Bounds on the lowest ²A₂″ and ⁴E″ levels of He₂H₃⁴⁺ (trigonal bipyramid, R = 1 bohr)

Three electrons move in the continuum around fixed nuclei: He(1) and He(2) are the poles of a trigonal bipyramid with every edge R, and H(1), H(2) and H(3) go round its equator, where R = 1. In atomic units Ĥ = h₁ + h₂ + h₃ + 1/r₁₂ + 1/r₁₃ + 1/r₂₃, with h = −∇²/2 − 2/r_He(1) − 2/r_He(2) − 1/r_H(1) − 1/r_H(2) − 1/r_H(3). Energies omit the nuclear repulsion, 3·1/1 + 6·2/1 + 4/1.633 ≈ 17.449. The point group is D3h, with He(1) at (0, 0, 0.82) and H(1) at (0.58, 0, 0) and the others placed by symmetry. In each of the sectors ²A₂″ (transforming like z) and ⁴E″ (transforming like xz), the levels are E₀ ≤ E₁ ≤ …, with each multiplet counted once. Enclose E₀.

Bounds are rounded outwards (lower ones and ρ down, upper ones up). Percentage gaps come from the printed numbers.

The simplest bound unites the centres. With the hydrogen-like g_A = −∇²/2 − 7/r_A, h = (2/7)g_He(1) + (2/7)g_He(2) + (1/7)g_H(1) + (1/7)g_H(2) + (1/7)g_H(3), so dropping the repulsion and filling each g's shells gives at least −55.125 for doublets (1s² 2s) and −36.75 for quartets (1s 2s 2p). The states of h below −1.21 are counted by the eigenvalues above 1 of its Birman–Schwinger kernel. Expanding that in 1925 Sturmians, with a bound on the rest, shows that eigenvalue number 30 is at most 0.956, so there are only 29: 6×a₁′ + 4×a₂″ + 6×e′ + 3×e″ + a₂′. Gaussian orbitals |i⟩ approximate those, and 2×a₁′ + 2×a₂″ + e″ + e′ more allow for correlation. Bounds on their residuals prove h ≥ Σ eᵢ|i⟩⟨i| − 1.21(1 − P), where P projects on all 37. These are the main ones used below, with their radius about the centre of charge, their mean inverse distance from each kind of centre (which shows where they sit) and their e:

orbital | √⟨r²⟩ | ⟨1/r_He(1)⟩ | ⟨1/r_H(1)⟩ | e
1a₁′ | 0.806 | 1.31 | 1.33 | −7.133
1a₂″ | 1.04 | 1.56 | 0.98 | −5.601
1e′ | 1.15 | 0.86 | 1.12 | −4.240
2a₁′ | 1.33 | 1.15 | 0.95 | −3.532
1e″ | 1.7 | 0.72 | 0.68 | −2.638
2e′ | 1.8 | 0.59 | 0.69 | −2.419
2a₂″ | 2.3 | 0.64 | 0.53 | −2.416
3e′ | 2.5 | 0.49 | 0.57 | −2.125
3a₂″ | 2.5 | 0.52 | 0.49 | −1.639
4e′ | 2.6 | 0.47 | 0.45 | −1.584
1a₂′ | 2.9 | 0.39 | 0.41 | −1.459

Without repulsion a configuration has its bare energy, the sum of its e. Bazley's projection restores part of the repulsion: by Cauchy–Schwarz, 1/r₁₂ is at least the operator that is (Q r₁₂ Q)⁻¹ on a set Q of orbital pairs and 0 elsewhere. One use of it is to split Ĥ into pairs, as half the sum of hᵢ + hⱼ + 2/rᵢⱼ. Each term is then above −11.264 (³A₂″) as a triplet and −12.167 (¹A₁′) as a singlet. That gives (3/4)(−11.264 − 12.167) ≥ −17.574 for doublets, which have on average 3/2 pairs of each kind, and (3/2)(−11.264) ≥ −16.896 for quartets, whose three pairs are all triplets. With the three projected repulsions kept together, a state with an electron outside P is only known to lie above the other two electrons' bound plus that electron's −1.21. That is a ceiling on the bounds, at −13.168 − 1.21 = −14.378 for doublets and −11.985 − 1.21 = −13.195 for quartets. With all pairs in Q, the sectors with the lowest bounds are:

sector | lowest configuration | bare | configurations | E₀ ≥
²A₂″ | (1a₁′)² 1a₂″ | −7.133 − 7.133 − 5.601 = −19.867 | 1570 | −17.051
²E′ | (1a₁′)² 1e′ | −7.133 − 7.133 − 4.240 = −18.506 | 2851 | −15.837
²A₁′ | 1a₁′ (1a₂″)² | −7.133 − 5.601 − 5.601 = −18.335 | 1609 | −15.687
²E″ | 1a₁′ 1a₂″ 1e′ | −7.133 − 5.601 − 4.240 = −16.974 | 2770 | −14.683
²A₂′ | (1a₁′)² 1a₂′ | −7.133 − 7.133 − 1.459 = −15.725 | 1245 | ceiling
⁴E″ | 1a₁′ 1a₂″ 1e′ | −7.133 − 5.601 − 4.240 = −16.974 | 1300 | −14.748
⁴A₂″ | 1a₁′ 1a₂″ 2a₁′ | −7.133 − 5.601 − 3.532 = −16.266 | 690 | −14.127
⁴E′ | 1a₁′ 1a₂″ 1e″ | −7.133 − 5.601 − 2.638 = −15.372 | 1285 | −13.482
⁴A₁′ | 1a₁′ 1a₂″ 2a₂″ | −7.133 − 5.601 − 2.416 = −15.150 | 675 | −13.448
⁴A₂′ | 1a₁′ (1e′)² | −7.133 − 4.240 − 4.240 = −15.613 | 619 | −13.430

The next bare energies in ²A₂″ are (1a₁′)² 2a₂″ at −16.682, 1a₁′ 1a₂″ 2a₁′ at −16.266 and (1a₁′)² 3a₂″ at −15.905. The next bare energies in ⁴E″ are 1a₁′ 1a₂″ 2e′ at −15.153, 1a₁′ 1a₂″ 3e′ at −14.859 and 1a₁′ 1a₂″ 4e′ at −14.318. With Q limited to pairs of the lowest orbitals (46 s in all), the ceiling and the first two levels' bounds are:

orbitals | ²A₂″ ceiling | E₀ ≥ | E₁ ≥ | ⁴E″ ceiling | E₀ ≥ | E₁ ≥
2 | −14.484 | −17.307 | −15.691 | −13.259 | −16.290 | −14.469
4 | −14.464 | −17.286 | −15.671 | −13.259 | −14.907 | −14.469
5 | −14.450 | −17.228 | −15.657 | −13.233 | −14.882 | −14.443
8 | −14.433 | −17.194 | −15.640 | −13.227 | −14.843 | −14.437
13 | −14.424 | −17.166 | −14.854 | −13.220 | −14.812 | −13.595
18 | −14.417 | −17.152 | −14.692 | −13.216 | −14.805 | −13.412
29 | −14.413 | −17.140 | −14.680 | −13.214 | −14.791 | −13.373
32 | −14.389 | −17.099 | −14.648 | −13.205 | −14.777 | −13.364
37 | −14.378 | −17.051 | −14.617 | −13.195 | −14.748 | −13.344

For a normalized ψ of K symmetrized correlated Gaussians, λ = ⟨Ĥ⟩ is an upper bound and r = (Ĥ − λ)ψ is the residual. If λ < ρ ≤ E₁, then (Ĥ − E₀)(Ĥ − ρ) ≥ 0, which gives Temple's E₀ ≥ λ − ‖r‖²/(ρ − λ). Even with half its kinetic energy, h is certified to stay above −9.1. So with T the electrons' kinetic energy and any s > 0, Ĥ + c ≥ (T + s)/2 for c = 27.3 + s/2. Dividing the product by Ĥ + c discounts the residual's short wavelengths, and gives the weighted bound E₀ ≥ λ − μ(ρ + c)/(ρ − λ) for a certified μ ≥ 2⟨r|(T + s)⁻¹|r⟩. Both norms are rounded up far enough to cover the rounding of λ.

²A₂″ has ρ = −14.617, s = 5 and c = 29.8:

K | λ | ‖r‖² | μ | Temple's bound | weighted bound | seconds
1 | −16.423 | 17.4 | 0.771 | −26.06 | −22.905 | 0.5
2 | −16.726 | 14.1 | 0.358 | −23.42 | −19.304 | 0.9
4 | −16.839 | 9.48 | 0.169 | −21.11 | −17.994 | 1.8
8 | −16.901 | 7.99 | 0.0771 | −20.40 | −17.414 | 5.0
16 | −16.929 | 4.46 | 0.0276 | −18.86 | −17.111 | 16
32 | −16.9393 | 2.76 | 0.00812 | −18.13 | −16.9924 | 57
64 | −16.9421 | 1.36 | 0.00224 | −17.528 | −16.9568 | 210

In the last row ρ − λ = 2.3251, so the weighted bound subtracts 0.00224·15.183/2.3251 ≤ 0.0147.

⁴E″ has ρ = −13.344, s = 5 and c = 29.8:

K | λ | ‖r‖² | μ | Temple's bound | weighted bound | seconds
1 | −14.195 | 12.9 | 0.655 | −29.4 | −26.861 | 0.4
2 | −14.517 | 11.0 | 0.270 | −23.90 | −18.305 | 0.7
4 | −14.618 | 7.63 | 0.123 | −20.61 | −16.207 | 1.8
8 | −14.667 | 5.89 | 0.0597 | −19.12 | −15.410 | 5.9
16 | −14.688 | 3.42 | 0.0218 | −17.24 | −14.955 | 17
32 | −14.6970 | 2.33 | 0.00680 | −16.42 | −14.7798 | 64
64 | −14.6993 | 1.20 | 0.00207 | −15.585 | −14.7245 | 230

In the last row ρ − λ = 1.3553, so the weighted bound subtracts 0.00207·16.456/1.3553 ≤ 0.0252.

Here are the lower bounds together. In brackets is each one's gap to the best upper bound, relative to the ionization energy (the ion's ground energy, from a separate trial function, less this level's upper bound: −13.114 + 16.942 = 3.828 for ²A₂″) and the mean electron repulsion (2.170 for ⁴E″).

method | ²A₂″ | ⁴E″
united centres | −55.125 (997%) | −36.75 (1016%)
bare | −19.867 (76%) | −16.974 (105%)
pairs | −17.574 (17%) | −16.896 (101%)
Bazley, 37 orbitals | −17.051 (2.8%) | −14.748 (2.2%)
Temple | −17.528 (15%) | −15.585 (41%)
weighted | −16.9568 (0.38%) | −14.7245 (1.2%)
E₀ ∈ | [−16.9568, −16.9421] | [−14.7245, −14.6993]

⁴E″ − ²A₂″ is in [2.2176, 2.2575], and the first row whose bound on ⁴E″ proves that order is "pairs". Adding at least 17.449 for the centres puts ²A₂″ above 0.492, at least 5.339 above separated ground-state He + He⁺ + H⁺ + H⁺ + H⁺ (at most −(2 − 5/16)² − 2 ≤ −4.847, by a screened 1s² trial function). Adding at least 17.449 for the centres puts ⁴E″ above 2.724, at least 7.224 above separated ground-state He⁺ + He⁺ + H + H⁺ + H⁺ (−2 − 2 − 1/2 = −4.5). The lowest doublet is ²A₂″, as the same methods give ²E′ ≥ −15.837, ²A₁′ ≥ −15.687, ²E″ ≥ −14.683 and at least −14.378 in every other sector. The lowest quartet is ⁴E″, as the same methods give ⁴A₂″ ≥ −14.127, ⁴E′ ≥ −13.482, ⁴A₁′ ≥ −13.448 and at least −13.430 in every other sector. The last trial functions have these means, which are not bounds (Σ runs over the electrons or their pairs, and equivalent centres are averaged):

state | kinetic energy | r₁₂ | Σ1/rᵢⱼ | Σ1/r_He(1) | Σ1/r_H(1)
²A₂″ | 6.935 | 1.36 | 2.755 | 4.043 | 3.487
⁴E″ | 7.331 | 1.58 | 2.170 | 3.620 | 3.240